Proving Temple's hypothesis for ¹Σ⁺, ³Σ⁺ and ³Π in BeH₃⁵⁺ (line, R = 1.25 bohr)

Two electrons move in the continuum around fixed nuclei: Be, H(1), H(2) and H(3) lie on a line in that order, with spacing R, where R = 1.25. In atomic units Ĥ = h₁ + h₂ + 1/r₁₂, with h = −∇²/2 − 4/r_Be − 1/r_H(1) − 1/r_H(2) − 1/r_H(3). Energies omit the nuclear repulsion, 2·1/1.25 + 4/1.25 + 1/2.5 + 4/2.5 + 4/3.75 ≈ 7.867. The point group is C∞v, of whose rotations about the z axis only multiples of 45° are used to sort the states. In each of the sectors ¹Σ⁺ (totally symmetric), ³Σ⁺ and ³Π (transforming like x), the levels are E₀ ≤ E₁ ≤ …, with each multiplet counted once. How much repulsion must a bound on E₁ keep for Temple's inequality to bound E₀?

Bounds are rounded outwards (lower ones and ρ down, upper ones up). Gaps and widths come from the printed numbers, and the gaps are rounded up.

For a normalized ψ of K symmetrized correlated Gaussians, λ = ⟨Ĥ⟩ is an upper bound and r = (Ĥ − λ)ψ is the residual. If λ < ρ ≤ E₁, then (Ĥ − E₀)(Ĥ − ρ) ≥ 0, which gives Temple's E₀ ≥ λ − ‖r‖²/(ρ − λ). Even with half its kinetic energy, h is certified to stay above −19.8. So with T the electrons' kinetic energy and any s > 0, Ĥ + c ≥ (T + s)/2 for c = 39.6 + s/2. Dividing the product by Ĥ + c discounts the residual's short wavelengths, and gives the weighted bound E₀ ≥ λ − μ(ρ + c)/(ρ − λ) for a certified μ ≥ 2⟨r|(T + s)⁻¹|r⟩. Both norms are rounded up far enough to cover the rounding of λ.

The states of h below −1.52 are counted by the eigenvalues above 1 of its Birman–Schwinger kernel. Expanding that in 1540 Sturmians, with a bound on the rest, shows that eigenvalue number 19 is at most 0.958, so there are only 18: 8×σ + 4×π + δ. Gaussian orbitals |i⟩ approximate those, and 4×σ + 2×π more, marked °, allow for correlation. Bounds on their residuals prove h ≥ Σ eᵢ|i⟩⟨i| − 1.52(1 − P), where P projects on all 26. These are the main ones used below, with their radius about the centre of charge, their mean inverse distance from each kind of centre (which shows where they sit) and their e:

orbital | √⟨r²⟩ | ⟨1/r_Be⟩ | ⟨1/r_H(1)⟩ | ⟨1/r_H(2)⟩ | ⟨1/r_H(3)⟩ | e
1σ | 1.14 | 3.99 | 0.81 | 0.40 | 0.27 | −9.476
2σ | 1.01 | 0.93 | 1.55 | 0.77 | 0.40 | −4.305
1π | 1.52 | 1.03 | 0.73 | 0.42 | 0.28 | −3.347
3σ | 1.87 | 0.58 | 0.74 | 1.22 | 0.79 | −3.183
4σ | 2.1 | 1.04 | 0.52 | 0.36 | 0.26 | −3.028
2π | 2.0 | 0.55 | 0.63 | 0.60 | 0.41 | −2.293
5σ | 2.4 | 0.55 | 0.70 | 0.66 | 0.80 | −2.280
6σ | 2.5 | 0.51 | 0.60 | 0.48 | 0.54 | −2.035
3π | 2.9 | 0.50 | 0.45 | 0.32 | 0.25 | −1.768
4π | 2.8 | 0.43 | 0.43 | 0.48 | 0.46 | −1.621
9σ° | 1.6 | 1.18 | 1.85 | 0.66 | 0.38 | −0.945
10σ° | 1.7 | 1.78 | 1.03 | 0.89 | 0.39 | −0.653
5π° | 1.8 | 1.31 | 0.89 | 0.45 | 0.30 | −0.647
6π° | 2.0 | 1.48 | 0.72 | 0.38 | 0.26 | −0.560

Without repulsion a configuration has its bare energy, the sum of its e. A state with an electron outside P is only known to lie above −9.476 − 1.52 = −10.996, a ceiling on every bound from these orbitals. Bazley's projection restores part of the repulsion: by Cauchy–Schwarz, 1/r₁₂ is at least the operator that is (Q r₁₂ Q)⁻¹ on a set Q of configurations and 0 elsewhere, so that replacement lowers every level. A bound is set either by an eigenvalue of the matrix inside Q or by something left outside. Q starts from the lowest two configurations. Each later step adds the lowest one outside if that holds the bound down, and otherwise the one that gains most at that step. The first few give a certificate: with their bare energies D on a diagonal and a rounded matrix M ≥ Q r₁₂ Q, completing squares in D + M⁻¹ − x leaves as many negative ones as there are eigenvalues below x. That is done with the exact M⁻¹ and shown rounded, without terms under 0.0005, and rounding M and x can leave it a little below the table's row for the same configurations. The conclusions use each table's last row, and not these short certificates. Each table also shows how far below λ the two bounds on E₀ fall with that ρ, rounded up.

¹Σ⁺ has 12·13/2 (σ⊗σ) + 6·7/2 (π⊗π) + 1·2/2 (δ⊗δ) = 100 configurations. With K = 128 (13 s), λ = −16.6124582, ‖r‖² = 1.24, s = 10, c = 44.6 and μ = 2.08×10⁻⁶.

added to Q | its bare energy | ρ set by | ρ | ρ − λ | Temple gap | weighted gap
nothing |  | 1σ 2σ | −13.781 | 2.8314582 | 0.438 | 0.0000227
(1σ)² | −9.476 − 9.476 = −18.952 | 1σ 2σ | −13.781 | 2.8314582 | 0.438 | 0.0000227
1σ 2σ | −9.476 − 4.305 = −13.781 | Q's matrix | −13.072 | 3.5404582 | 0.351 | 0.0000186
1σ 3σ | −9.476 − 3.183 = −12.659 | Q's matrix | −13.046 | 3.5664582 | 0.348 | 0.0000185
1σ 6σ | −9.476 − 2.035 = −11.511 | Q's matrix | −13.036 | 3.5764582 | 0.347 | 0.0000184
1σ 10σ° | −9.476 − 0.653 = −10.129 | Q's matrix | −13.020 | 3.5924582 | 0.346 | 0.0000183
1σ 9σ° | −9.476 − 0.945 = −10.421 | Q's matrix | −13.015 | 3.5974582 | 0.345 | 0.0000183
all 100 |  | Q's matrix | −12.984 | 3.6284582 | 0.342 | 0.0000182

Dropping the repulsion already gives ρ > λ. For the first three, with x = −13.047:

rows of M | rows of M⁻¹, to four decimals | diagonal of D + M⁻¹ − x
0.549  −0.100  −0.024 | 1.8500  0.1449  0.0470 | −4.0550
−0.100  1.436  −0.492 | 0.1449  0.7590  0.1532 | 0.0250
−0.024  −0.492  2.460 | 0.0470  0.1532  0.4376 | 0.8256

The quadratic form is about −4.055(v₁ − 0.036v₂ − 0.012v₃)² + 0.826(v₃ + 0.187v₂)² + 0.0011v₂². Outside Q nothing is below 1σ 4σ at −12.504, so E₁ ≥ −13.047, against the table's −13.046.

³Σ⁺ has 12·11/2 (σ⊗σ) + 6·5/2 (π⊗π) = 81 configurations. With K = 256 (44 s), λ = −13.036427, ‖r‖² = 0.978, s = 10, c = 44.6 and μ = 8.67×10⁻⁶.

added to Q | its bare energy | ρ set by | ρ | ρ − λ | Temple gap | weighted gap
nothing |  | 1σ 3σ | −12.659 | 0.377427 | 2.60 | 0.000734
1σ 2σ | −9.476 − 4.305 = −13.781 | 1σ 3σ | −12.659 | 0.377427 | 2.60 | 0.000734
1σ 3σ | −9.476 − 3.183 = −12.659 | 1σ 4σ | −12.504 | 0.532427 | 1.84 | 0.000523
1σ 4σ | −9.476 − 3.028 = −12.504 | Q's matrix | −12.217 | 0.819427 | 1.20 | 0.000343
1σ 5σ | −9.476 − 2.280 = −11.756 | Q's matrix | −12.197 | 0.839427 | 1.17 | 0.000335
1σ 6σ | −9.476 − 2.035 = −11.511 | Q's matrix | −12.191 | 0.845427 | 1.16 | 0.000333
1σ 10σ° | −9.476 − 0.653 = −10.129 | Q's matrix | −12.184 | 0.852427 | 1.15 | 0.000330
all 81 |  | Q's matrix | −12.164 | 0.872427 | 1.13 | 0.000323

Dropping the repulsion already gives ρ > λ. For the first three, with x = −12.218:

rows of M | rows of M⁻¹, to four decimals | diagonal of D + M⁻¹ − x
1.484  −0.459  0.016 | 0.7150  0.1337  0.0152 | −0.8480
−0.459  2.484  −0.253 | 0.1337  0.4347  0.0732 | −0.0063
0.016  −0.253  1.473 | 0.0152  0.0732  0.6913 | 0.4053

The quadratic form is about −0.848(v₁ − 0.158v₂ − 0.018v₃)² + 0.406(v₃ + 0.186v₂)² + 0.0007v₂². Outside Q nothing is below 1σ 5σ at −11.756, so E₁ ≥ −12.218, against the table's −12.217.

³Π has 12·6 (σ⊗π) + 6·1 (π⊗δ) = 78 configurations. With K = 256 (74 s), λ = −11.960608, ‖r‖² = 1.26, s = 10, c = 44.6 and μ = 1.83×10⁻⁵. This ψ also reaches ³Φ, which Bazley's bound puts above −10.996.

added to Q | its bare energy | ρ set by | ρ | ρ − λ | Temple gap | weighted gap
nothing |  | 1σ 2π | −11.769 | 0.191608 | 6.58 | 0.003136
1σ 1π | −9.476 − 3.347 = −12.823 | 1σ 2π | −11.769 | 0.191608 | 6.58 | 0.003136
1σ 2π | −9.476 − 2.293 = −11.769 | Q's matrix | −11.313 | 0.647608 | 1.95 | 0.000941
1σ 5π° | −9.476 − 0.647 = −10.123 | Q's matrix | −11.303 | 0.657608 | 1.92 | 0.000927
1σ 4π | −9.476 − 1.621 = −11.097 | Q's matrix | −11.290 | 0.670608 | 1.88 | 0.000909
1σ 6π° | −9.476 − 0.560 = −10.036 | Q's matrix | −11.285 | 0.675608 | 1.87 | 0.000903
4σ 2π | −3.028 − 2.293 = −5.321 | Q's matrix | −11.284 | 0.676608 | 1.87 | 0.000902
all 78 |  | Q's matrix | −11.277 | 0.683608 | 1.85 | 0.000893

Dropping the repulsion already gives ρ > λ. For the first three, with x = −11.304:

rows of M | rows of M⁻¹, to four decimals | diagonal of D + M⁻¹ − x
1.295  −0.275  −0.042 | 0.7951  0.1010  0.0465 | −0.7239
−0.275  2.313  −0.320 | 0.1010  0.4591  0.1069 | −0.0059
−0.042  −0.320  1.414 | 0.0465  0.1069  0.7328 | 1.9138

The quadratic form is about 1.914(v₃ + 0.024v₁ + 0.056v₂)² − 0.725(v₁ − 0.136v₂)² + 0.0015v₂². Outside Q nothing is below 1σ 3π at −11.244, so E₁ ≥ −11.304, against the table's −11.303.

Below, E₀ is enclosed by λ and the smallest gap. Separate Ritz calculations bound E₁ from above. The width of E₀'s enclosure is given relative to the ionization energy (the ion's ground energy, from a separate trial function, less this level's upper bound: −9.474 + 16.612 = 7.138 for ¹Σ⁺, −9.474 + 13.036 = 3.562 for ³Σ⁺, −9.474 + 11.960 = 2.486 for ³Π).

sector | leading configurations of E₀ → E₁ (uncertified) | E₀ | width | E₁ | E₁ − E₀
¹Σ⁺ | (1σ)² (98%) → 1σ 2σ (90%) | [−16.6124764, −16.6124582] | 0.00025% | [−12.984, −12.958] | [3.628, 3.655]
³Σ⁺ | 1σ 2σ (95%) → 1σ 3σ (88%) | [−13.036750, −13.036427] | 0.0091% | [−12.164, −12.150] | [0.872, 0.887]
³Π | 1σ 1π (94%) → 1σ 2π (90%) | [−11.961501, −11.960608] | 0.036% | [−11.277, −11.253] | [0.683, 0.709]

The second Ritz value of ψ's Gaussians, −12.894 in ¹Σ⁺, is above E₁ and would be a false ρ. The lowest triplet is ³Σ⁺, as the same methods give ³Π ≥ −11.961501 and at least −10.996 in every other sector.